Ising model on the breathing kagome lattice, with J₁, J₂, J₃, J₄, J₄′ and J₆′

The infinite breathing kagome lattice has sites (0,0), (2,0), (0,2), repeated with periods (5,0) and (0,5), with metric R² = x² + xy + y². Each site has a spin σ = ±1, and H = Σ J σᵢσⱼ, counting each pair once, with couplings labelled by symmetry class.

class | R² | example | pairs per site
1 | 4 | (0,0) to (2,0) | 1
2 | 9 | (−3,0) to (0,0) | 1
3 | 19 | (−3,0) to (0,2) | 2
4 | 25 | (0,0) to (5,0) | 2
4′ | 25 | (0,2) to (5,2) | 1
6′ | 49 | (0,0) to (7,0) | 1

Bound the ground-state energy per site, E₀, for (J₁, J₂, J₃, J₄, J₄′, J₆′) = (6, 4, 3, 2, −1, −1), (6, 1, 3, 1, 2, 1), (4, 1, −1, 1, −1, 1), (4, 4, 3, 2, −1, 1) and (4, 2, 1, 4, 2, 4).

With spatial averages C = ⟨σᵢσⱼ⟩, the energy per site is E = J₁C₁ + J₂C₂ + 2J₃C₃ + 2J₄C₄ + J₄′C₄′ + J₆′C₆′. An inequality that holds in every state of a small cluster can be averaged over all the cluster's symmetry images. That makes it a linear constraint on these moments in any configuration, periodic or not. Below, a, b, c, … are the values on a cluster's sites, in order, and brackets give the classes of their pairs. Each step adds a constraint that the last optimum violates, and minimizes E again. The steps were picked from a wider search, with the final certificate known.

For (6, 4, 3, 2, −1, −1), E = 6C₁ + 4C₂ + 6C₃ + 4C₄ − C₄′ − C₆′. Term by term, E ≥ −22 at the moments (C₁, C₂, C₃, C₄, C₄′, C₆′) = (−1, −1, −1, −1, 1, 1).
On the triangle a (0,0), b (5,0), c (0,2) [ac in class 1; bc in 3; ab in 4], ⟨(a+b+c)²⟩ = 3 + 2C₁ + 2C₃ + 2C₄ ≥ 1, as the sum is odd, so L₁ = 1 + C₁ + C₃ + C₄ ≥ 0. It was −2 at the last optimum; now linear programming gives E ≥ −14 at (−1, −1, −1, 1, 1, 1).
On the equilateral triangle a (0,−3), b (−3,0), c (0,0) [all pairs in class 2], (a+b+c)² ≥ 1 gives L₂ = 1 + 3C₂ ≥ 0. It was −2; now E ≥ −34/3 at (−1, −1/3, −1, 1, 1, 1).
On (5,0), (0,2), (2,5) [all pairs in class 3], (a+b+c)² ≥ 1 gives L₃ = 1 + 3C₃ ≥ 0. It was −2; now E ≥ −10 at (−1, −1/3, −1/3, 1/3, 1, 1).
On (0,0), (2,0), (0,2) [all pairs in class 1], (a+b+c)² ≥ 1 gives L₄ = 1 + 3C₁ ≥ 0. It was −2; now E ≥ −26/3 at (−1/3, −1/3, −1/3, −1/3, 1, 1).
On a (−5,0), b (0,−5), c (0,2), d (2,0) [cd in 1; ab in 4′; bc, da in 6′], one of a = b, b = c, c ≠ d, d = a must fail. Their failure rates obey (1 − C₄′)/2 + 2(1 − C₆′)/2 + (1 + C₁)/2 ≥ 1, or L₅ = 2 + C₁ − C₄′ − 2C₆′ ≥ 0. It was −4/3; now E ≥ −8 at (−1/3, −1/3, −1/3, −1/3, 1, 1/3).
On a (0,0), b (5,−5), c (5,2), d (0,2) [da in 1; ab, cd in 4′; bc in 6′], one of a = b, b = c, c = d, d ≠ a must fail. Their failure rates obey 2(1 − C₄′)/2 + (1 − C₆′)/2 + (1 + C₁)/2 ≥ 1, or L₆ = 2 + C₁ − 2C₄′ − C₆′ ≥ 0. It was −2/3; now E ≥ −70/9 at (−1/3, −1/3, −1/3, −1/3, 5/9, 5/9).
On a (0,−3), b (−3,0), c (0,0), d (2,0), e (0,2) [cd, ce, de in 1; ab, ac, bc in 2; ad, be in 3; ae, bd in 4], ⟨(a+b+c+d+e)²⟩ = 5 + 6C₁ + 6C₂ + 4C₃ + 4C₄ ≥ 1, so L₇ = 2 + 3C₁ + 3C₂ + 2C₃ + 2C₄ ≥ 0. It was −4/3; now E ≥ −6 at (−1/3, 1/9, −1/3, −1/3, 5/9, 5/9).
The certificate is E + 6 = (4/3)L₁ + (2/3)L₃ + (1/3)L₅ + (1/3)L₆ + (4/3)L₇, in which no term is negative. From above, a search of periodic cells suggests σ = −1 only where x − y ≡ 0, 2, 7, 10, 13, 18, 20, 23, 27 mod 30 (18-site cell). Per cell 12 of 18, 8 of 18, 24 of 36, 24 of 36, 4 of 18 and 4 of 18 pairs are antiparallel, which matches the optimum, so E₀ = −6.
Relative to the ordering energy (a uniformly random configuration’s energy minus this one’s), 6, the gap went 267%, 133%, 89%, 67%, 44%, 33%, 30%, 0, and dropping one constraint reopens it to 15% (L₁), 22% (L₃), 3.7% (L₅), 3.7% (L₆) or 30% (L₇). For general couplings the multipliers are (6J₄ − 2J₂)/3 on L₁, (2J₃ − 2J₄)/3 on L₃, (3J₁ − J₂ − 6J₄ + J₄′ + J₆′)/9 on L₄, (J₄′ − 2J₆′)/3 on L₅, (J₆′ − 2J₄′)/3 on L₆ and J₂/3 on L₇. Varying J₄′ alone, the proof holds for −1 ≤ J₄′ ≤ −1/2.

For (6, 1, 3, 1, 2, 1), E = 6C₁ + C₂ + 6C₃ + 2C₄ + 2C₄′ + C₆′. With L₁ to L₇, E ≥ −68/9 at (−1/3, 1/9, −1/3, −1/3, −1, −1).
On (0,0), (5,0), (0,5) [ab, ac in 4; bc in 4′], (a+b+c)² ≥ 1 gives L₈ = 1 + 2C₄ + C₄′ ≥ 0. It was −2/3; now E ≥ −64/9 at (−1/3, −1/9, −1/3, 0, −1, −1).
On (0,0), (−5,2), (0,2) [ac in 1; ab in 3; bc in 4′], (a+b+c)² ≥ 1 gives L₉ = 1 + C₁ + C₃ + C₄′ ≥ 0. It was −2/3; now E ≥ −56/9 at (−1/3, 1/9, −1/3, −1/3, −1/3, −1).
On (−5,0), (0,0), (2,0) [bc in 1; ab in 4; ac in 6′], (a+b+c)² ≥ 1 gives L₁₀ = 1 + C₁ + C₄ + C₆′ ≥ 0. It was −2/3; now E ≥ −50/9 at (−1/3, 1/9, −1/3, −1/3, −1/3, −1/3).
On a (2,0), b (5,0), c (0,2), d (5,2), e (0,5) [ac, bd in 1; ab, ce in 2; ad, ae, bc, de in 3; be, cd in 4′], ⟨(a+b+c+d+e)²⟩ = 5 + 4C₁ + 4C₂ + 8C₃ + 4C₄′ ≥ 1, so L₁₁ = 1 + C₁ + C₂ + 2C₃ + C₄′ ≥ 0. It was −2/9; now E ≥ −16/3 at (−1/3, 1/3, −1/3, −1/3, −1/3, −1/3).
The certificate is E + 16/3 = (7/6)L₃ + (7/6)L₄ + (1/2)L₈ + (1/2)L₉ + L₁₀ + L₁₁. Take σ = −1 only where x − y ≡ 0, 2, 5, 8, 13, 17 mod 20 (12-site cell). Per cell 8 of 12, 4 of 12, 16 of 24, 16 of 24, 8 of 12 and 8 of 12 pairs are antiparallel, which matches the optimum, so E₀ = −16/3.
Relative to the ordering energy, 16/3, the gap went 42%, 33%, 17%, 4.2%, 0, and dropping one constraint reopens it to 25% (L₃), 25% (L₄), 6.3% (L₉), 13% (L₁₀) or 4.2% (L₁₁). Dropping just L₈ costs nothing. The simpler choice of σ = +1 only where x − y ≡ 0 mod 3 (9-site cell) has moments (−1/3, 1, −1/3, −1/3, −1/3, −1/3), so the certificate's nonzero term is L₁₁ = 2/3, and it lies 2/3 above the lower bound.

For (4, 1, −1, 1, −1, 1), E = 4C₁ + C₂ − 2C₃ + 2C₄ − C₄′ + C₆′. With L₁ to L₁₁, E ≥ −89/15 at (−1/3, −1/3, 1, −13/15, 11/15, 1/5).
On (2,0), (5,0), (0,5) [ab in 2; ac in 3; bc in 4′], (a+b−c)² ≥ 1 gives L₁₂ = 1 + C₂ − C₃ − C₄′ ≥ 0. It was −16/15; now E ≥ −73/15 at (−1/3, 11/15, 1, −13/15, 11/15, 1/5).
On a (0,−3), b (−5,0), c (−3,0), d (0,0), e (2,0) [bc, de in 1; ac, ad, cd in 2; ab, ae in 3; bd, ce in 4; be in 6′], ⟨(b+c+d+e−a)²⟩ = 5 + 4C₁ − 2C₂ − 4C₃ + 4C₄ + 2C₆′ ≥ 1, so L₁₃ = 2 + 2C₁ − C₂ − 2C₃ + 2C₄ + C₆′ ≥ 0. It was −44/15; now E ≥ −11/3 at (−1/3, −1/3, 1/3, −1/3, 1/3, −1/3).
On a (0,0), b (2,0), c (5,0), d (7,0), e (0,2), f (5,2), g (0,5), k (0,7), add these lines, whose means follow the arrows:
  4cd + 3(be + cf + df) + 2(ab + ae) + gk → 18C₁
  4eg + 2bc → 6C₂
  bg − ce − 3fg → −3C₃
  2(bd + ek) + ac + ag → 6C₄
  −2cg − 3ef → −5C₄′
  ad + ak + dk → 3C₆′
  2bk + ck − de − 2dg → 0, in a further class 5, with R² = 39
Over 2⁸ states the least sum is −11, so L₁₄ = 11 + 18C₁ + 6C₂ − 3C₃ + 6C₄ − 5C₄′ + 3C₆′ ≥ 0. It was −8/3; now E ≥ −10/3 at (−1/3, −1/3, 2/3, −1/2, 0, 2/3).
The certificate is E + 10/3 = (1/6)L₂ + (1/6)L₄ + (3/8)L₁₂ + (5/8)L₁₃ + (1/8)L₁₄. Take σ = +1 only where x − y ≡ 0, 7, 8, 12, 13 mod 20 (12-site cell). Per cell 8 of 12, 8 of 12, 4 of 24, 16 of 24, 6 of 12 and 4 of 12 pairs are antiparallel, and the moments are (−1/3, −1/3, 2/3, −1/3, 0, 1/3), so E₀ = −10/3.
Relative to the ordering energy, 10/3, the gap went 78%, 46%, 10%, 0, and dropping one constraint reopens it to 10% (L₂), 3.3% (L₄), 10% (L₁₂), 37% (L₁₃) or 10% (L₁₄). The simpler choice of σ = −1 only where 2x + y ≡ 0, 7, 9 mod 10 (6-site cell) has moments (−1/3, −1/3, 1/3, −1/3, −1/3, −1/3), so the certificate's nonzero terms are L₁₂ = 2/3 and L₁₄ = 2/3, and it lies (3/8)·(2/3) + (1/8)·(2/3) = 1/3 above the lower bound.

For (4, 4, 3, 2, −1, 1), E = 4C₁ + 4C₂ + 6C₃ + 4C₄ − C₄′ + C₆′. With L₁ to L₁₄, E ≥ −20/3 at (5/9, −1/3, −1/3, −1, 1, −5/9).
On (0,−3), (−5,0), (0,0) [ac in 2; ab in 3; bc in 4], (a+b+c)² ≥ 1 gives L₁₅ = 1 + C₂ + C₃ + C₄ ≥ 0. It was −2/3; now E ≥ −6 at (0, 0, −1/3, −2/3, 1, −1/3).
On the sites of L₁₁, ⟨(a−b−c+d+e)²⟩ = 5 − 4C₁ − 4C₂ + 8C₃ − 4C₄′ ≥ 1, so L₁₆ = 1 − C₁ − C₂ + 2C₃ − C₄′ ≥ 0. It was −2/3; now E ≥ −50/9 at (1/9, −1/3, −1/3, −1/3, 5/9, −7/9).
On (0,0), (7,0), (0,7) [all pairs in class 6′], (a+b+c)² ≥ 1 gives L₁₇ = 1 + 3C₆′ ≥ 0. It was −4/3; now E ≥ −16/3 at (0, 0, −1/3, −2/3, 1/3, −1/3).
On a (0,−5), b (0,−3), c (−5,0), d (−3,0), e (0,0), f (2,0), g (−5,2), k (0,2), add:
  2cg + ef + ek + fk → 5C₁
  bd + be + de → 3C₂
  2dk + ad + bc + bf + eg → 6C₃
  bg + bk + ce + df → 4C₄
  −ac → −C₄′
  ak + cf → 2C₆′
  fg − ag → 0, in class 5
Over 2⁸ states the least sum is −5, so L₁₈ = 5 + 5C₁ + 3C₂ + 6C₃ + 4C₄ − C₄′ + 2C₆′ ≥ 0. It was −2/3; now E ≥ −46/9 at (1/9, −1/3, −1/3, −1/3, 5/9, −1/3).
On the sites of L₁₃, ⟨(a+b+c+d+e)²⟩ = 5 + 4C₁ + 6C₂ + 4C₃ + 4C₄ + 2C₆′ ≥ 1, so L₁₉ = 2 + 2C₁ + 3C₂ + 2C₃ + 2C₄ + C₆′ ≥ 0. It was −4/9; now E ≥ −5 at (0, 0, −1/3, −2/3, 1/3, 0).
The certificate is E + 5 = (1/2)L₁ + (3/4)L₇ + (7/8)L₁₆ + (1/8)L₁₈ + (3/4)L₁₉. Take σ = −1 only at (−3,0), (0,0), (0,2), (5,2), (−3,5), (5,5), with periods (10,0), (0,10) (12-site cell). Per cell 6 of 12, 6 of 12, 12 of 24, 24 of 24, 0 of 12 and 6 of 12 pairs are antiparallel, and the moments are (0, 0, 0, −1, 1, 0), so E₀ = −5.
Relative to the ordering energy, 5, the gap went 33%, 20%, 11%, 6.7%, 2.2%, 0, and dropping one constraint reopens it to 10% (L₇), 6.7% (L₁₆), 2.2% (L₁₈) or 2.2% (L₁₉). Dropping just L₁ costs nothing. The simpler choice of σ = −1 only where 2x + y ≡ 2, 4, 9 mod 10 (6-site cell) has moments (−1/3, −1/3, −1/3, 1/3, 1, −1/3), so the certificate's nonzero term is L₁ = 2/3, and it lies (1/2)·(2/3) = 1/3 above the lower bound.

For (4, 2, 1, 4, 2, 4), E = 4C₁ + 2C₂ + 2C₃ + 8C₄ + 2C₄′ + 4C₆′. With L₁ to L₁₉, E ≥ −193/30 at (−4/15, 1/10, −19/60, −2/5, −1/5, −1/3).
On a (−5,−5), b (0,−5), c (2,−5), d (0,−3), e (−5,0), f (−3,0), g (0,0), k (2,0), l (−5,2), m (0,2), add:
  2(cd + fl) + gk + gm → 6C₁
  2df + dg + fg → 4C₂
  cg + dk + fm + gl → 4C₃
  2(cf + dl) + ab + ae + bg + dm + eg + fk → 10C₄
  be + ck + lm → 3C₄′
  2cl + bm + ek − (ac + al) → 2C₆′
  cm + kl − (ad + af) → 0, in class 5
Over 2¹⁰ states the least sum is −7, so L₂₀ = 7 + 6C₁ + 4C₂ + 4C₃ + 10C₄ + 3C₄′ + 2C₆′ ≥ 0. It was −11/15; now E ≥ −134/21 at (1/21, 1/21, −5/21, −5/7, 3/7, −1/3).
On a (0,0), b (5,0), c (7,0), d (12,0), e (0,5), f (7,5), g (0,7), k (5,7), l (0,12), add:
  bc + eg + fk → 3C₁
  ab + ae + cd + df + gl + kl → 6C₄
  ac + ag + bd + bk + cg + dk + ef + el + fl → 9C₆′
Over 2⁹ states the least sum is −6, so L₂₁ = 2 + C₁ + 2C₄ + 3C₆′ ≥ 0. It was −8/21; now E ≥ −6 at (−1/3, −1/3, 1/3, −1/3, −1/3, −1/3).
The certificate is E + 6 = (1/2)L₈ + (1/2)L₂₀ + L₂₁. Take σ = −1 only where 2x + y ≡ 0, 7, 9 mod 10 (6-site cell). Per cell 4 of 6, 4 of 6, 4 of 12, 8 of 12, 4 of 6 and 4 of 6 pairs are antiparallel, which matches the optimum, so E₀ = −6.
Relative to the ordering energy, 6, the gap went 7.2%, 6.3%, 0, and dropping one constraint reopens it to 17% (L₈), 6.7% (L₂₀) or 6.3% (L₂₁). The simpler choice of σ = −1 only where y ≡ 2 mod 5 (3-site cell) has moments (−1/3, −1/3, −1/3, 1, 1, −1/3), so the certificate's nonzero terms are L₈ = 4, L₂₀ = 44/3 and L₂₁ = 8/3, and it lies (1/2)·4 + (1/2)·(44/3) + 8/3 = 12 above the lower bound.

The searches whose results were kept took 0.7 s.